Closed-form bounds for a benzenoid C₃₁H₁₇ radical of eight rings in the Hubbard model

The molecule is C₃₁H₁₇, with the SMILES [CH]1C=Cc2cccc3c2c1cc1c3cc2cccc3c4cccc5cccc(c54)c1c23. Its 31 carbons, numbered in that order, have one π orbital each, and the 38 bonds are 1–2–…–29, 30–31, 1–10, 4–9, 8–13, 12–30, 15–31, 19–31, 20–29, 24–29 and 28–30. The Hamiltonian is H = −t Σ hᵢⱼ + U Σ nᵢ↑nᵢ↓, where hᵢⱼ = Σσ (c†ᵢσ cⱼσ + h.c.) hops along a bond. Here t = 1 and U = 1, so energies are in units of t.

We bracket E₀, the lowest energy of this finite lattice model with 31 π electrons, from the bond graph and its spectrum. Working figures are rounded, while bounds come from interval arithmetic.

Bounds are rounded outwards (lower ones down, upper ones up), and working figures to the nearest. Gaps and percentages come from the printed bounds.

The graph is bipartite, with the 16 atoms 1, 3, 5, 7, 9, 11, 13, 15, 17, 19, 21, 23, 25, 27, 29 and 30 on one sublattice and 15 on the other, so by Lieb's theorem the ground state has spin 1/2. Its adjacency matrix A has one zero eigenvalue, and the others are ±x, where y = x² solves y¹⁵ − 38y¹⁴ + 644y¹³ − … − 3492 = 0. So x = 2.6484, 2.4520, 2.1774, 1.9499, 1.7740, 1.6762, 1.5845, 1.3603, 1.1478, 1 (four times), 0.8175 and 0.3564. Dropping the repulsion gives E₀ ≥ −2Σx ≥ −43.889.

At half filling the repulsion equals 0.5Σ(nᵢ − 1)². Give each atom all of its repulsion and half of each hop. Its d neighbours act as one orbital with hopping √d/2, so that star's lowest energy is 0.25 − √(0.0625 + d). With 17 of degree 2 and 14 of degree 3, E₀ ≥ −17×1.1862 − 14×1.5000 = −41.1654.

Langer and Mattis's bound splits H − 7.75 by spin, into two copies of Tσ + 0.25Σsᵢ(nᵢσ − ½), where Tσ is one spin's hopping and sᵢ = 2nᵢ,−σ − 1 = ±1 is conserved. With s the diagonal matrix of those signs, each is at least −½tr√(A² + 0.0625 − 0.25(As + sA)). Changing sign on one sublattice reverses only the last term, so by concavity it can be dropped:
E₀ ≥ 7.75 − tr√(A² + 0.0625) ≈ 7.75 − 2(2.6602 + 2.4647 + 2.1917 + 1.9659 + 1.7915 + 1.6947 + 1.6041 + 1.3831 + 1.1747 + 4×1.0308 + 0.8549 + 0.4353) − 0.25 = −37.1880, and the certified bound is E₀ ≥ −37.188.

Counting closed walks avoids the eigenvalues. From tr A² = 76, Jensen's inequality gives E₀ ≥ 7.75 − 31√(76/31 + 0.0625) ≥ −41.404. The graph has 38 bonds, 59 two-bond paths, 94 three-bond paths, 14 three-armed stars and eight 6-cycles, so tr A⁴ = 2×38 + 4×59 = 312 and tr A⁶ = 2×38 + 12×59 + 6×94 + 12×14 + 12×8 = 1612. The Gauss rule with these moments of y = x² has nodes at the roots of 974y² − 6565y + 6292, 1.157 and 5.583, with weights 21.933 and 9.067. It can only overestimate √(y + 0.0625), whose fourth derivative is negative, so E₀ ≥ −38.015, which recovers 80% of the 4.216 that Jensen lost.

For upper bounds, let the two spins fill the negative levels of −A with opposite staggered potentials ±Δ. At Δ = 0.05, with ω = √(x² + Δ²), each eigenvalue ±x contributes −x²/ω to the hopping energy and Δ/ω to the total staggered moment.

x | eigenvalues | ω | x²/ω | Δ/ω
2.6484 | 2 | 2.6489 | 2.6479 | 0.0189
2.4520 | 2 | 2.4525 | 2.4515 | 0.0204
2.1774 | 2 | 2.1780 | 2.1768 | 0.0230
1.9499 | 2 | 1.9505 | 1.9493 | 0.0256
1.7740 | 2 | 1.7747 | 1.7733 | 0.0282
1.6762 | 2 | 1.6769 | 1.6755 | 0.0298
1.5845 | 2 | 1.5853 | 1.5837 | 0.0315
1.3603 | 2 | 1.3612 | 1.3594 | 0.0367
1.1478 | 2 | 1.1489 | 1.1467 | 0.0435
1.0000 | 8 | 1.0012 | 0.9988 | 0.0499
0.8175 | 2 | 0.8190 | 0.8160 | 0.0611
0.3564 | 2 | 0.3599 | 0.3529 | 0.1389
0.0000 | 1 | 0.0500 | 0.0000 | 1.0000

The hopping energy is −43.8564, and the moment per atom is m = 0.07466. Each atom's double occupancy is (1 − mᵢ²)/4, and uneven moments only lower the total, so this spin-density wave's repulsion is at most 7.75(1 − m²) ≈ 7.7068, and E₀ ≤ −36.149. A self-consistent unrestricted determinant reaches −36.173, with |n↑ − n↓| = 0.27 (11), 0.17 (1, 3), 0.11 (30), 0.09 (5, 7), 0.08 (25, 27), 0.06 (23), 0.05 (21), 0.04 (2, 13), 0.03 (10, 12, 14, 15, 17, 19), 0.02 (4, 6, 8, 9, 16, 18, 26, 28) and 0.01 (20, 22, 24, 29, 31) on the atoms in brackets.

A product of singlets puts the six-electron ground state on the hexagons {1, 2, 3, 4, 9, 10}, {12, 13, 14, 15, 30, 31} and {20, 21, 22, 23, 24, 29} (at most −6.6011 each) and the two-electron one on 5–6, 7–8, 16–17, 18–19, 25–26 and 27–28 (0.5 − √4.25 = −1.5616 each), and leaves one electron on atom 11. The other 14 bonds average to zero, so E₀ ≤ −29.172.

With the unrestricted determinant, −37.188 ≤ E₀ ≤ −36.173, a gap of 2.8% of that state's binding energy from separate atoms. The ground state is also a trial state at any other U′, with energy E₀ + (U′ − 1)D, where D = Σ⟨nᵢ↑nᵢ↓⟩. Langer and Mattis's bound is −43.889 at U′ = 0 and −29.665 at U′ = 2.5, so (−29.665 + 36.173)/1.5 ≤ D ≤ (−36.173 + 43.889)/1. The mean double occupancy D/31 therefore lies between 0.139 and 0.249.